Three strictly correlated electrons in a row of two Gaussian dots

On a continuous line, the density ρ is a sum of normalized peaks, with weights 1 for exp(−0.25x²) and 2 for exp(−(x − 2)²). Pairs at distance d repel with w = exp(−d/2). V is the least mean repulsion of any plan, a joint distribution of the three positions with density ρ.

Bounds on the repulsion are rounded outwards (lower ones down, upper ones up), but the terms of a sum to the nearest. Gaps come from the printed numbers.

Let N(x) be the mean number to the left of x. For falling, convex w, Seidl's plan is optimal (Colombo, De Pascale and Di Marino): draw t uniformly from (0, 1), and put the electrons where N(x) = t, t + 1 and t + 2. It keeps the count in every interval as steady as whole numbers allow. Here the electrons' territories meet at x = 1.12 and 2.06.

To bound its energy, cut t into K equal slices. Since w is convex, a pair's mean repulsion in a slice is at least w at its mean distance (Jensen), and at most the chord of w there, drawn across all distances that the positions' ranges allow (w at the least, if they are unbounded). For K = 5, with the chords from unrounded positions:
t | ranges of the positions | mean positions | repulsion ≥ | ≤
0 to 0.2 | −∞ to −1.19, 1.12 to 1.36, 2.06 to 2.23 | −1.98, 1.25, 2.15 | 0.1989 + 0.1268 + 0.6376 ≥ 0.963 | 1.153
0.2 to 0.4 | −1.19 to −0.36, 1.36 to 1.56, 2.23 to 2.42 | −0.753, 1.465, 2.322 | 0.3299 + 0.2149 + 0.6515 ≥ 1.196 | 1.217
0.4 to 0.6 | −0.36 to 0.30, 1.56 to 1.74, 2.42 to 2.64 | −0.02, 1.65, 2.52 | 0.43387 + 0.28083 + 0.64726 ≥ 1.361 | 1.381
0.6 to 0.8 | 0.30 to 0.79, 1.74 to 1.90, 2.64 to 2.95 | 0.562, 1.820, 2.778 | 0.5331 + 0.3302 + 0.6194 ≥ 1.482 | 1.502
0.8 to 1 | 0.79 to 1.12, 1.90 to 2.06, 2.95 to ∞ | 0.967, 1.983, 3.291 | 0.6017 + 0.3129 + 0.5200 ≥ 1.434 | 1.652

Averaging over the slices, with the last upper bound standing for V in gap/V:
K | V ≥ | V ≤ | gap/V | time
1 | 1.24 | 2.63 | 108% | 0.01 s
2 | 1.27 | 1.74 | 36% | 0.01 s
5 | 1.2872 | 1.3810 | 7.3% | 0.03 s
20 | 1.2918 | 1.3032 | 0.88% | 0.06 s
100 | 1.29252 | 1.29386 | 0.10% | 0.3 s
500 | 1.292606 | 1.292804 | 0.015% | 1 s

The dual certificate is the Kantorovich potential u, whose slope at x is the leftward force from the other electrons when one is at x. With u(−∞) = 0, uncertified and from unrounded positions:
x | ρ | N(x) | the others | u′ | u
−3 | 0.030 | 0.017 | 1.1, 2.1 | 0.10 | 0.21
−2.5 | 0.059 | 0.039 | 1.2, 2.1 | 0.13 | 0.26
−2 | 0.10 | 0.079 | 1.2, 2.1 | 0.16 | 0.34
−1.5 | 0.16 | 0.144 | 1.3, 2.2 | 0.20 | 0.43
−1 | 0.22 | 0.240 | 1.4, 2.3 | 0.25 | 0.54
−0.5 | 0.27 | 0.362 | 1.5, 2.4 | 0.30 | 0.68
0 | 0.30 | 0.505 | 1.7, 2.5 | 0.36 | 0.84
0.5 | 0.38 | 0.672 | 1.8, 2.7 | 0.43 | 1.04
1 | 0.63 | 0.918 | 2.0, 3.3 | 0.46 | 1.26
1.5 | 1.0 | 1.335 | −0.6, 2.4 | 0.15 | 1.39
2 | 1.2 | 1.921 | 1.0, 3.3 | −0.04 | 1.43
2.5 | 0.94 | 2.482 | −0.1, 1.6 | −0.46 | 1.24
3 | 0.44 | 2.826 | 0.8, 1.9 | −0.46 | 1.00
3.5 | 0.13 | 2.959 | 1.1, 2.0 | −0.39 | 0.79

Moving the peaks, with their shapes fixed (K = 200):
centres | V ≥ | V ≤
0, 1 | 1.49626 | 1.49702
0, 1.5 | 1.40348 | 1.40419
0, 3 | 1.06671 | 1.06715
0, 4 | 0.88690 | 0.88729